Two bosons in a double well, in one dimension

Two bosons (ħ = m = 1) move in the continuum on the whole line, in the potential v(x) = −4 exp(−(x + 1.5)²/0.5625) − 4 exp(−(x − 1.5)²/0.5625). They have the softened dipolar repulsion w(r) = 0.5/(r² + 1)^(3/2). E is the lowest level, and E′ the second level.

Bounds, including those on v, orbital energies and Onsager's cost, are rounded outwards (lower ones down, upper ones up). Tabulated gaps come from the printed numbers.

Cutting the line at ±5 with Neumann conditions can only lower E, and v ≥ −0.001 outside. With one or two particles out there, their repulsion dropped and the rest bounded as below, the energy is at least −2.469 − 0.001 = −2.470 or −2 × 0.001 = −0.002. So a lower bound for |x| < 5 holds on the whole line, up to −2.470.

Inside the cuts, orbitals 1 to 3 have energies of at least −2.469, −2.430, −0.352. Dropping w gives E ≥ −2 × 2.469 = −4.938.

Onsager: w is positive definite, so the two particles with countercharges 0.8 and 0.8 at −1.5 and 1.5 have energy ≥ 0, self-terms included. In place of their repulsion, v gains 0.8w(|x + 1.5|) + 0.8w(|x − 1.5|), at a cost of ½(2 + 0.8² + 0.8²)w(0) + 0.64w(3) ≤ 0.831. The new levels inside the cuts give E ≥ −2 × 2.134 − 0.831 = −5.099, worse than dropping w.

A preliminary trial state gives E ≤ −4.88. Bazley's inequality w ≥ P[P(w + c)⁻¹P]⁻¹P − c holds for any projection P and shift c > 0. If P keeps the orbital products with energy under the cutoff −4.88 + c, all others stay at or above −4.88, and a finite matrix gives the bound. For the orbitals (1,1) alone, ⟨w⟩ ≈ 0.187 would become 1/0.4606 − 2 ≈ 0.171 at c = 2. The cutoff −2.88 keeps (1,1), (1,2) and (2,2), where 1/(w + 2) ≈ [[0.461, 0, −0.035], [0, 0.426, 0], [−0.035, 0, 0.460]]. From unrounded entries and orbital energies, H becomes [[−4.754, 0, 0.164], [0, −4.549, 0], [0.164, 0, −4.672]], which gives −4.883. The final trial state's main configurations in the first eight orbitals have these uncertified weights.
orbitals | energy | in that matrix's lowest state | in the final trial state
(1,1) | −2 × 2.469 = −4.938 | 0.6206 | 0.6194
(2,2) | −2 × 2.430 = −4.860 | 0.3794 | 0.3805
all others | – | under 0.0005 | 0.0001

Rayleigh–Ritz with walls at ±5 gives upper bounds, and gaps are relative to w's effect, 0.0554.
c | cutoff | Neumann states | lower | upper | gap | time
2 | −2.88 | 3 | −4.88272 | −4.88245 | 0.49% | 30 ms
5 | 0.12 | 23 | −4.882647 | −4.882616 | 0.056% | 30 ms
10 | 5.12 | 68 | −4.882642 | −4.882627 | 0.027% | 40 ms
So −4.882642 ≤ E ≤ −4.882627. Even without w, the enclosures of the orbital energies would leave a gap of 1.1×10⁻⁵. The trial state has ⟨w⟩ ≈ 0.0250 and largest natural occupations 1.239, 0.761, under 0.001, under 0.001, with 1.00 and 1.00 particles nearest to x = −1.5 and 1.5.

The same method encloses the other states.
state | bound without w (inside the cuts) | main orbitals and weight | lower | upper | minus E
second level | −4.899 | (1,2), over 99% | −4.545577 | −4.545551 | [0.337050, 0.337091]
third level | −4.860 | (2,2), 62% | −4.540349 | −4.540322 | [0.342278, 0.342320]

Other repulsions give:
w | E | E′ − E
0.05/(r² + 1)^(3/2) | [−4.92255, −4.92253] | [0.05972, 0.05977]
0.125/(r² + 1)^(3/2) | [−4.90912, −4.90910] | [0.09957, 0.09961]
0.25/(r² + 1)^(3/2) | [−4.89719, −4.89716] | [0.17606, 0.17612]
0.75/(r² + 1)^(3/2) | [−4.87089, −4.87087] | [0.49888, 0.49894]